Bazley's bounds for two particles in a three-dimensional trap, with Rydberg-dressed repulsion

Two particles in ℝ³ have H = ½(p₁² + p₂² + r₁² + r₂²) + V in oscillator units, with V = 500/(64 + r⁶) at distance r. E is the lowest level with relative angular momentum 0 (as for bosons) and an unexcited centre of mass.

Bounds are rounded outwards (lower ones down, upper ones up). Gaps come from the printed numbers.

Write the state as f(r) times the free exp(−r²/4). On f, H = 3 + K + V, and means ⟨…⟩ have the weight r² exp(−r²/2). Here Krᵏ = k rᵏ − k(k + 1) rᵏ⁻², so Kr² = −6 + 2r². ⟨Krᵏ⟩ = 0 gives ⟨r²⟩ = 3, ⟨r⁴⟩ = 15, ⟨r⁶⟩ = 105, ⟨r⁸⟩ = 945 and ⟨r¹⁰⟩ = 10395.

K has eigenfunctions f₀ = 1 and f₁ = 1 − (1/3)r², at 0 and 2, and ⟨f₁²⟩ = ⟨1 − (2/3)r² + (1/9)r⁴⟩ = 1 − 2 + 5/3 = 2/3. If P projects on the first n, Schwarz's inequality gives Bazley's V ≥ P(PV⁻¹P)⁻¹P. K plus this smaller operator is an n × n matrix with all other levels untouched, so its levels are lower bounds. V⁻¹ = (64 + r⁶)/500 needs
⟨f₀|64 + r⁶|f₀⟩ = ⟨64 + r⁶⟩ = 64 + 105 = 169
⟨f₀|64 + r⁶|f₁⟩ = ⟨64 − (64/3)r² + r⁶ − (1/3)r⁸⟩ = 64 − 64 + 105 − 315 = −210
⟨f₁|64 + r⁶|f₁⟩ = ⟨64 − (128/3)r² + (64/9)r⁴ + r⁶ − (2/3)r⁸ + (1/9)r¹⁰⟩ = 2018/3.
Normalized, V⁻¹ ≈ [[0.3380, −0.5144], [−0.5144, 2.018]], which is inverted before rounding.
n = 1 gives the level 500/169 ≈ 2.959, but f₁ stays at 2, so only E − 3 ≥ 2.
For n = 2, inverting and adding K gives [[4.8337, 1.2321], [1.2321, 2.8096]], with lowest eigenvalue 3.82165 − √(1.01205² + 1.2321²) ≈ 2.227 < 4, so E − 3 ≥ 2.227.

Rayleigh–Ritz in the same functions gives upper bounds. Here are the bounds on E − 3, with gaps relative to V's shift of this level, about 2.59.
n | lower | upper | gap
1 | 2.000 | 5.532 | 136%
2 | 2.227 | 2.988 | 29%
4 | 2.555 | 2.591 | 1.4%
8 | 2.5834 | 2.5884 | 0.19%
16 | 2.58802 | 2.58816 | 0.0054%
32 | 2.5881514 | 2.5881529 | 5.8×10⁻⁵%
Inner projections and Rayleigh–Ritz on 24 powers of r, odd ones included (0.26 s), give 2.58815267 ≤ E − 3 ≤ 2.58815289. Altogether 5.58815267 ≤ E ≤ 5.58815289.